Exactly solvable pieces for the spin-3/2 Heisenberg model on a 3/8-depleted triangular lattice, J = (1, 1/3, 1/2)

Spins 3/2 sit on an infinite triangular lattice with 3/8 of its sites removed. Its 2D cell has five sites (A1, A2, B1, B2, C), and B2(−1,0) is B2 shifted by (−1,0) cells. Each cell's seven bonds form three symmetry classes:
class 1, J₁ = 1: A1–B2, A1–B2(−1,0), A2–B1, A2–B1(−1,0) (making chains)
class 2, J₂ = 1/3: A1–C, A2–C (making three-site paths)
class 3, J₃ = 1/2: B1–B2(0,−1) (making dimers)
H = Σ J Sᵢ·Sⱼ counts each bond once, with ħ = 1. Bound the ground-state energy per site, e.

Decimal bounds are rounded outwards (lower ones down, upper ones up). Gaps and percentages come from the printed numbers.

Let cₖ be the mean of ⟨S·S⟩ over class k. The classes have 4/5, 2/5 and 1/5 bonds per site, so e = (4/5)c₁ + (2/15)c₂ + (1/10)c₃. An operator inequality on a small piece, averaged over its symmetry copies, constrains c₁, c₂ and c₃ in any state. Minimizing e under such constraints gives a lower bound. A piece's sites are numbered as listed, and a sum of spins shares its letter with its quantum number.

Single bonds allow −15/4 ≤ c₁, c₂, c₃ ≤ 9/4, so e ≥ −31/8, with the optimum c = (−15/4, −15/4, −15/4).

Stars.
(a) On the two-arm star {A1, B2, B2(−1,0)}, K = S₂+S₃ and T = S₁+K give S₁·K = (1/2)T(T+1) − (1/2)K(K+1) − 15/8, with minimum −6 at (K, T) = (3, 3/2) (next −9/2 at (2, 1/2), then −7/2 at (3, 5/2)). Its two bonds of class 1 give 2c₁ ≥ −6, which the last optimum's −15/2 violates.
(b) On the three-arm star {A1, B2, C, B2(−1,0)}, K = S₂+S₃+S₄ and T = S₁+K give S₁·K = (1/2)T(T+1) − (1/2)K(K+1) − 15/8, with minimum −33/4 at (K, T) = (9/2, 3) (next −27/4 at (7/2, 2), then −21/4 at (5/2, 1)). Its bonds 1–2, 1–4 (class 1) and 1–3 (class 2) give 2c₁ + c₂ ≥ −33/4, which the last optimum's −45/4 violates.
(c) The three-arm star {B1, A2, A2(1,0), B2(0,−1)} has the levels of (b). Its bonds 1–2, 1–3 (class 1) and 1–4 (class 3) give 2c₁ + c₃ ≥ −33/4, which the last optimum's −45/4 violates.
By (a), (b) and (c), e = (1/6)(2c₁) + (2/15)(2c₁ + c₂) + (1/10)(2c₁ + c₃) ≥ −1 − 11/10 − 33/40 = −117/40, now at c = (−3, −9/4, −9/4).

Trial states give upper bounds.
Put B1, B2 and C down and A1 and A2 up, reversing with each step along the second axis. Then 4 of 4, 2 of 2 and 1 of 1 bonds are antiparallel, so c = (−9/4, −9/4, −9/4) and e ≤ −93/40 = −2.325.
On each antiparallel bond, with i up and j down, now apply exp(−2iθ SˣᵢSʸⱼ), and write s = sin θ, u = cos θ. These gates commute, and a partner of spin S shortens a site's mean spin by u^(2S). Summing 2S over a site's partners gives m = 9 (A1, A2, B1, B2) and 6 (C). With g = uᵐ⁻¹, a gated bond's ⟨S·S⟩ is multiplied by gᵢgⱼ + s(gᵢ + gⱼ):
  c₁ = −(9/4)u¹⁶ − (9/2)su⁸
  c₂ = −(9/4)u¹³ − (9/4)su⁵ − (9/4)su⁸
  c₃ = −(9/4)u¹⁶ − (9/2)su⁸
At s = 0.12, c ≈ (−2.5131, −2.5627, −2.5131) and e ≤ −2.6034.

Each row keeps the pieces above it, except in the last column. Gaps run from the exact fractions above to the −2.6034 of the gated state, relative to its magnitude.
pieces added | inequalities kept for these pieces (the strongest for each left side) | e ≥ | gap | e ≥ from these and single bonds
single bonds | 6 | −3.8750 | 49% | −3.8750
stars | 6 | −2.9250 | 12% | −2.9250
Of the inequalities kept in all rows together, three aren't printed above, as no bound in the table needs them.

So −2.9250 ≤ e ≤ −2.6034. The gated state leaves slack 0.9738 in (a), 0.6611 in (b) and 0.7107 in (c). Multiplied by 1/6, 2/15 and 1/10, that is 50.5%, 27.4% and 22.1% of the gap of 0.3216. With e ≤ −2.6034, the inequalities above force −3.000 ≤ c₁ ≤ −2.160; c₂ ≤ 0.162; c₃ ≤ 0.966.

Varying J₂ alone also uses:
  2c₂ ≥ −6, from equal weights on the two-arm star {C, A1, A2}
The bound is then a broken line:
J₂ | optimal c | e ≥
0 to 3/4 | (−3, −9/4, −9/4) | −21/8 − (9/10)J₂
3/4 to 2 | (−21/8, −3, −3) | −12/5 − (6/5)J₂